A strict-correlation bound on the ground state of three electrons hopping on 8 sites of a face-centred cubic lattice

A finite lattice model has three spin-polarized electrons, at most one per site. With coordinates in units of 1/√2, the sites are A (3,1,0), B (2,2,0), C (1,0,1), D (2,1,1), E (3,2,1), F (0,0,2), G (2,2,2), H (1,3,2). The Coulomb pair energy 100/r is rounded to w = 100, 71, 58, 50, 45, 41, 38 at squared distances r² = 1, 2, 3, 4, 5, 6, 7. An attraction −w to each of D, G and H (−140 on the site itself) gives the rounded site energies v = A −199, B −229, C −203, D −298, E −258, F −153, G −340, H −298. With n_i counting the particles on site i, the Hamiltonian is Ĥ = T + Σ v_i n_i + W, where W is the total repulsion and T hops with amplitude −t = −50 along the bonds AB, AD, AE, BD, BE, CD, CF, DE, DG, EG, GH. E₀ is its lowest eigenvalue.

Bounds are rounded outwards (lower ones down, upper ones up). Gaps come from the printed numbers.

The pair energies are
    B  C   D   E   F   G   H
A 100 58 100 100  38  58  41
B     58 100 100  41  71  58
C        100  50 100  58  45
D            100  58 100  58
E                 38 100  58
F                     50  45
G                        100

Upper bounds. Without hopping, the best configuration (list of occupied sites) is DGH, with repulsion 100 + 58 + 100 = 258 and site energy −936, so E₀ ≤ −678. A trial vector from diagonalizing 56 states gives E₀ ≤ −852.94, with ⟨n⟩ = A 0.20, B 0.24, C 0.59, D 0.36, E 0.32, F 0.25, G 0.47, H 0.57. Gaps are relative to the 174.94 that hopping gains.

Lower bounds. For any potential u, Ĥ = (T + Σ (v_i + u_i) n_i) + (W − Σ u_i n_i). The first part describes free fermions, and is at least the sum of its lowest filled levels, which are rounded down here. The second is classical, and is at least its minimum over the 56 configurations.
1. Take u = 0. The filled levels sum to −446.81 − 347.89 − 264.98 = −1059.68. The classical minimum is 124, at AFH. So E₀ ≥ −935.68 (gap 47%).
2. Take u = −v, which leaves bare hopping. The filled levels sum to −171.98 − 55.93 − 50.00 = −277.91. The classical minimum is 258 − 936 = −678, at DGH. So E₀ ≥ −955.91 (gap 59%).
3. Take the mean field of the trial occupations, Σ_{j≠i} w_ij ⟨n_j⟩, rounded and shifted: u = (40, 53, 9, 84, 53, 13, 54, 0). The filled levels sum to −389.97 − 318.11 − 238.55 = −946.63. The classical minimum is 146 − 107 = 39, at AFG. So E₀ ≥ −907.63 (gap 31%).
4. Maximize over u, which is Kohn–Sham theory with the strictly correlated functional, and round: u = (32, 45, 28, 91, 55, 0, 97, 53). The filled levels sum to −374.15 − 281.68 − 226.48 = −882.31. The classical minimum is 174 − 157 = 17, at ACG (tied with AFG, AGH, BCG, CEH, DEH, DFH and DGH). So E₀ ≥ −865.31 (gap 7.1%).

Before u is rounded, mixtures of the free ground states and of the classical minima share one density, A 0.21, B 0.25, C 0.57, D 0.37, E 0.32, F 0.25, G 0.48, H 0.54 (uncertified; rounding makes them total 2.99). The determinant of the filled levels is itself a trial state, with energy at most −851.9. The gap of 12.37 has two sources: the trial vector lies 0.87 above step 4's sum of levels and 11.50 above its classical minimum. Eight of the vector's likeliest configurations are
configuration | repulsion W | Σu | W − Σu above its minimum | probability
CEH | 50 + 45 + 58 = 153 | 136 | 0 | 0.106
CDH | 100 + 45 + 58 = 203 | 172 | 14 | 0.076
CEG | 50 + 58 + 100 = 208 | 180 | 11 | 0.069
BCG | 58 + 71 + 58 = 187 | 170 | 0 | 0.067
BCH | 58 + 58 + 45 = 161 | 126 | 18 | 0.061
ACG | 58 + 58 + 58 = 174 | 157 | 0 | 0.056
ACH | 58 + 41 + 45 = 144 | 113 | 14 | 0.054
CDG | 100 + 58 + 100 = 258 | 216 | 25 | 0.050

Changing the hopping, with u optimized anew and each gap relative to that hopping's gain:
t | E₀ ≥, with u = 0 | E₀ ≥, best u | E₀ ≤ | gap
2 | −812.3 | −678.5386 | −678.5173 | 4.1%
5 | −813.9 | −681.439 | −681.310 | 3.9%
20 | −840.8 | −722.21 | −719.43 | 6.7%
50 | −935.7 | −865.31 | −852.94 | 7.1%
200 | −1742.4 | −1692.11 | −1678.90 | 1.3%